Proving Temple's hypothesis for ¹A₁, ³B₂ and ³A₁ in two electrons on charges 1/2, 3/2 and 1/2 (isosceles triangle with apex angle 120°, R = 1.5 bohr)

Two electrons move in the continuum around fixed point charges: X(1) and X(3) are each a distance R from X(2), at an angle of 120°, where R = 1.5. In atomic units Ĥ = h₁ + h₂ + 1/r₁₂, with h = −∇²/2 − (1/2)/r_X(1) − (3/2)/r_X(2) − (1/2)/r_X(3). Energies omit the Coulomb energy among the centres, 2·(3/4)/1.5 + (1/4)/2.598 ≈ 1.096. The point group is C2v, with X(1) at (0, 1.30, −0.45), X(2) at (0, 0, 0.30) and X(3) at (0, −1.30, −0.45). In each of the sectors ¹A₁ (totally symmetric), ³B₂ (transforming like y) and ³A₁, the levels are E₀ ≤ E₁ ≤ …, with each multiplet counted once. How much repulsion must a bound on E₁ keep for Temple's inequality to bound E₀?

Bounds are rounded outwards (lower ones and ρ down, upper ones up). Gaps and widths come from the printed numbers, and the gaps are rounded up.

For a normalized ψ of K symmetrized correlated Gaussians, λ = ⟨Ĥ⟩ is an upper bound and r = (Ĥ − λ)ψ is the residual. If λ < ρ ≤ E₁, then (Ĥ − E₀)(Ĥ − ρ) ≥ 0, which gives Temple's E₀ ≥ λ − ‖r‖²/(ρ − λ). Even with half its kinetic energy, h is certified to stay above −3. So with T the electrons' kinetic energy and any s > 0, Ĥ + c ≥ (T + s)/2 for c = 6 + s/2. Dividing the product by Ĥ + c discounts the residual's short wavelengths, and gives the weighted bound E₀ ≥ λ − μ(ρ + c)/(ρ − λ) for a certified μ ≥ 2⟨r|(T + s)⁻¹|r⟩. Both norms are rounded up far enough to cover the rounding of λ.

The states of h below −0.156 are counted by the eigenvalues above 1 of its Birman–Schwinger kernel. Expanding that in 1518 Sturmians, with a bound on the rest, shows that eigenvalue number 31 is at most 0.914, so there are only 30: 13×a₁ + 7×b₂ + 7×b₁ + 3×a₂. Gaussian orbitals |i⟩ approximate those, and 6×a₁ + 3×b₁ + 3×b₂ + a₂ more allow for correlation. Bounds on their residuals prove h ≥ Σ eᵢ|i⟩⟨i| − 0.156(1 − P), where P projects on all 43. These are the main ones used below, with their radius about the centre of charge, their mean inverse distance from each kind of centre (which shows where they sit) and their e:

orbital | √⟨r²⟩ | ⟨1/r_X(1)⟩ | ⟨1/r_X(2)⟩ | e
1a₁ | 1.11 | 0.68 | 1.53 | −1.7873
1b₂ | 2.25 | 0.66 | 0.56 | −0.8096
2a₁ | 2.44 | 0.52 | 0.59 | −0.7282
3a₁ | 3.3 | 0.35 | 0.49 | −0.5923
4a₁ | 4.3 | 0.32 | 0.29 | −0.3684
2b₂ | 4.5 | 0.29 | 0.28 | −0.3571
3b₂ | 5.4 | 0.27 | 0.26 | −0.3449
5a₁ | 4.8 | 0.25 | 0.26 | −0.3344
6a₁ | 5.6 | 0.24 | 0.26 | −0.3282
7a₁ | 6.8 | 0.19 | 0.24 | −0.2883
4b₂ | 8.6 | 0.16 | 0.16 | −0.1995
5b₂ | 7.7 | 0.16 | 0.16 | −0.1986
6b₂ | 7.6 | 0.16 | 0.16 | −0.1960
7b₂ | 9.9 | 0.15 | 0.15 | −0.1934

Without repulsion a configuration has its bare energy, the sum of its e. A state with an electron outside P is only known to lie above −1.7873 − 0.156 = −1.9433, a ceiling on every bound from these orbitals. Bazley's projection restores part of the repulsion: by Cauchy–Schwarz, 1/r₁₂ is at least the operator that is (Q r₁₂ Q)⁻¹ on a set Q of configurations and 0 elsewhere, so that replacement lowers every level. A bound is set either by an eigenvalue of the matrix inside Q or by something left outside. Q starts from the lowest two configurations. Each later step adds the lowest one outside if that holds the bound down, and otherwise the one that gains most at that step. The first few give a certificate: with their bare energies D on a diagonal and a rounded matrix M ≥ Q r₁₂ Q, completing squares in D + M⁻¹ − x leaves as many negative ones as there are eigenvalues below x. That is done with the exact M⁻¹ and shown rounded, without terms under 0.0005, and rounding M and x can leave it a little below the table's row for the same configurations. The conclusions use each table's last row, and not these short certificates. Each table also shows how far below λ the two bounds on E₀ fall with that ρ, rounded up.

¹A₁ has 19·20/2 (a₁⊗a₁) + 10·11/2 (b₂⊗b₂) + 10·11/2 (b₁⊗b₁) + 4·5/2 (a₂⊗a₂) = 310 configurations. With K = 256 (65 s), λ = −2.73390952, ‖r‖² = 0.0175, s = 2, c = 7 and μ = 3.59×10⁻⁷.

added to Q | its bare energy | ρ set by | ρ | ρ − λ | Temple gap | weighted gap
nothing |  | 1a₁ 2a₁ | −2.516 | 0.21790952 | 0.0804 | 0.00000739
(1a₁)² | −1.7873 − 1.7873 = −3.5746 | 1a₁ 2a₁ | −2.516 | 0.21790952 | 0.0804 | 0.00000739
1a₁ 2a₁ | −1.7873 − 0.7282 = −2.5155 | 1a₁ 3a₁ | −2.380 | 0.35390952 | 0.0495 | 0.00000469
1a₁ 3a₁ | −1.7873 − 0.5923 = −2.3796 | 1a₁ 4a₁ | −2.156 | 0.57790952 | 0.0303 | 0.00000301
1a₁ 4a₁ | −1.7873 − 0.3684 = −2.1557 | 1a₁ 5a₁ | −2.122 | 0.61190952 | 0.0286 | 0.00000287
1a₁ 5a₁ | −1.7873 − 0.3344 = −2.1217 | 1a₁ 6a₁ | −2.116 | 0.61790952 | 0.0284 | 0.00000284
1a₁ 6a₁ | −1.7873 − 0.3282 = −2.1155 | Q's matrix | −2.088 | 0.64590952 | 0.0271 | 0.00000274
all 310 |  | Q's matrix | −2.064 | 0.66990952 | 0.0262 | 0.00000265

Dropping the repulsion already gives ρ > λ. For the first three, with x = −2.083:

rows of M | rows of M⁻¹, to four decimals | diagonal of D + M⁻¹ − x
1.394  −0.241  −0.372 | 0.7521  0.0692  0.0855 | −0.7395
−0.241  2.377  0.196 | 0.0692  0.4293  −0.0187 | −0.0032
−0.372  0.196  3.115 | 0.0855  −0.0187  0.3324 | 0.0358

The quadratic form is about −0.739(v₁ − 0.094v₂ − 0.116v₃)² + 0.0457(v₃ − 0.235v₂)² + 0.0007v₂². Outside Q nothing is below 1a₁ 4a₁ at −2.1557, so E₁ ≥ −2.1557.

³B₂ has 19·10 (a₁⊗b₂) + 10·4 (b₁⊗a₂) = 230 configurations. With K = 256 (78 s), λ = −2.1641417, ‖r‖² = 0.0162, s = 2, c = 7 and μ = 1.04×10⁻⁶.

added to Q | its bare energy | ρ set by | ρ | ρ − λ | Temple gap | weighted gap
nothing |  | 1a₁ 2b₂ | −2.145 | 0.0191417 | 0.847 | 0.0002638
1a₁ 1b₂ | −1.7873 − 0.8096 = −2.5969 | 1a₁ 2b₂ | −2.145 | 0.0191417 | 0.847 | 0.0002638
1a₁ 2b₂ | −1.7873 − 0.3571 = −2.1444 | 1a₁ 3b₂ | −2.133 | 0.0311417 | 0.521 | 0.0001626
1a₁ 3b₂ | −1.7873 − 0.3449 = −2.1322 | 1a₁ 4b₂ | −1.987 | 0.1771417 | 0.0915 | 0.0000295
1a₁ 4b₂ | −1.7873 − 0.1995 = −1.9868 | 1a₁ 5b₂ | −1.986 | 0.1781417 | 0.0910 | 0.0000293
1a₁ 5b₂ | −1.7873 − 0.1986 = −1.9859 | 1a₁ 6b₂ | −1.984 | 0.1801417 | 0.0900 | 0.0000290
1a₁ 6b₂ | −1.7873 − 0.1960 = −1.9833 | 1a₁ 7b₂ | −1.981 | 0.1831417 | 0.0885 | 0.0000286
all 230 |  | ceiling | −1.944 | 0.2201417 | 0.0736 | 0.0000239

Dropping the repulsion already gives ρ > λ. For the first three, with x = −1.932:

rows of M | rows of M⁻¹, to four decimals | diagonal of D + M⁻¹ − x
2.50  −0.12  −0.55 | 0.4099  0.0092  0.0429 | −0.2550
−0.12  4.26  0.23 | 0.0092  0.2355  −0.0094 | 0.0231
−0.55  0.23  5.21 | 0.0429  −0.0094  0.1969 | −0.0033

The quadratic form is about −0.255(v₁ − 0.036v₂ − 0.168v₃)² + 0.0234(v₂ − 0.336v₃)² + 0.0012v₃². Outside Q nothing is below 1a₁ 4b₂ at −1.9868, so E₁ ≥ −1.9868.

³A₁ has 19·18/2 (a₁⊗a₁) + 10·9/2 (b₂⊗b₂) + 10·9/2 (b₁⊗b₁) + 4·3/2 (a₂⊗a₂) = 267 configurations. With K = 256 (77 s), λ = −2.117572, ‖r‖² = 0.0229, s = 2, c = 7 and μ = 3.23×10⁻⁶.

added to Q | its bare energy | ρ set by | ρ | ρ − λ | Temple gap | weighted gap
nothing |  | 1a₁ 3a₁ | −2.380 | −0.262428 | no bound | no bound
1a₁ 2a₁ | −1.7873 − 0.7282 = −2.5155 | 1a₁ 4a₁ | −2.156 | −0.038428 | no bound | no bound
1a₁ 3a₁ | −1.7873 − 0.5923 = −2.3796 | Q's matrix | −2.140 | −0.022428 | no bound | no bound
1a₁ 4a₁ | −1.7873 − 0.3684 = −2.1557 | 1a₁ 5a₁ | −2.122 | −0.004428 | no bound | no bound
1a₁ 5a₁ | −1.7873 − 0.3344 = −2.1217 | 1a₁ 6a₁ | −2.116 | 0.001572 | 14.6 | 0.010036
1a₁ 6a₁ | −1.7873 − 0.3282 = −2.1155 | 1a₁ 7a₁ | −2.076 | 0.041572 | 0.551 | 0.000383
1a₁ 7a₁ | −1.7873 − 0.2883 = −2.0756 | Q's matrix | −2.065 | 0.052572 | 0.436 | 0.000304
2a₁ 3a₁ | −0.7282 − 0.5923 = −1.3205 | Q's matrix | −2.063 | 0.054572 | 0.420 | 0.000293
all 267 |  | Q's matrix | −2.052 | 0.065572 | 0.350 | 0.000244

In this order it takes four configurations to lift ρ above λ. For the first five, with x = −2.066:

rows of M | rows of M⁻¹, to four decimals | diagonal of D + M⁻¹ − x
2.65  −0.14  −0.23  −0.22  −0.59 | 0.3901  0.0154  0.0177  0.0160  0.0408 | −0.0594
−0.14  3.22  0.10  −0.03  0.09 | 0.0154  0.3116  −0.0064  0.0031  −0.0033 | −0.0020
−0.23  0.10  4.20  0.11  0.30 | 0.0177  −0.0064  0.2401  −0.0043  −0.0112 | 0.1504
−0.22  −0.03  0.11  4.62  0.26 | 0.0160  0.0031  −0.0043  0.2178  −0.0086 | 0.1621
−0.59  0.09  0.30  0.26  5.37 | 0.0408  −0.0033  −0.0112  −0.0086  0.1918 | 0.1423

The quadratic form is about 0.162(v₄ + 0.098v₁ + 0.019v₂ − 0.026v₃ − 0.053v₅)² + 0.150(v₃ + 0.120v₁ − 0.042v₂ − 0.076v₅)² + 0.141(v₅ + 0.305v₁ − 0.026v₂)² − 0.0763(v₁ − 0.223v₂)² + 0.0013v₂². Outside Q nothing is below 1a₁ 7a₁ at −2.0756, so E₁ ≥ −2.0756.

Below, E₀ is enclosed by λ and the smallest gap. Separate Ritz calculations bound E₁ from above. The width of E₀'s enclosure is given relative to the ionization energy (the ion's ground energy, from a separate trial function, less this level's upper bound: −1.787 + 2.733 = 0.946 for ¹A₁, −1.787 + 2.164 = 0.377 for ³B₂, −1.787 + 2.117 = 0.330 for ³A₁).

sector | leading configurations of E₀ → E₁ (uncertified) | E₀ | width | E₁ | E₁ − E₀
¹A₁ | (1a₁)² (91%) → 1a₁ 2a₁ (66%) | [−2.73391217, −2.73390952] | 0.00028% | [−2.064, −2.056] | [0.669, 0.678]
³B₂ | 1a₁ 1b₂ (92%) → not identified | [−2.1641656, −2.1641417] | 0.0063% | [−1.944, −1.929] | [0.220, 0.236]
³A₁ | 1a₁ 2a₁ (82%) → 1a₁ 3a₁ (79%) | [−2.117816, −2.117572] | 0.074% | [−2.052, −2.049] | [0.065, 0.069]

The second Ritz value of ψ's Gaussians, −2.035 in ¹A₁ and −1.926 in ³B₂, is above E₁ and would be a false ρ. The lowest triplet is ³B₂, as the same methods give ³A₁ ≥ −2.117816, ³B₁ ≥ −2.0654 and at least −1.9433 in every other sector.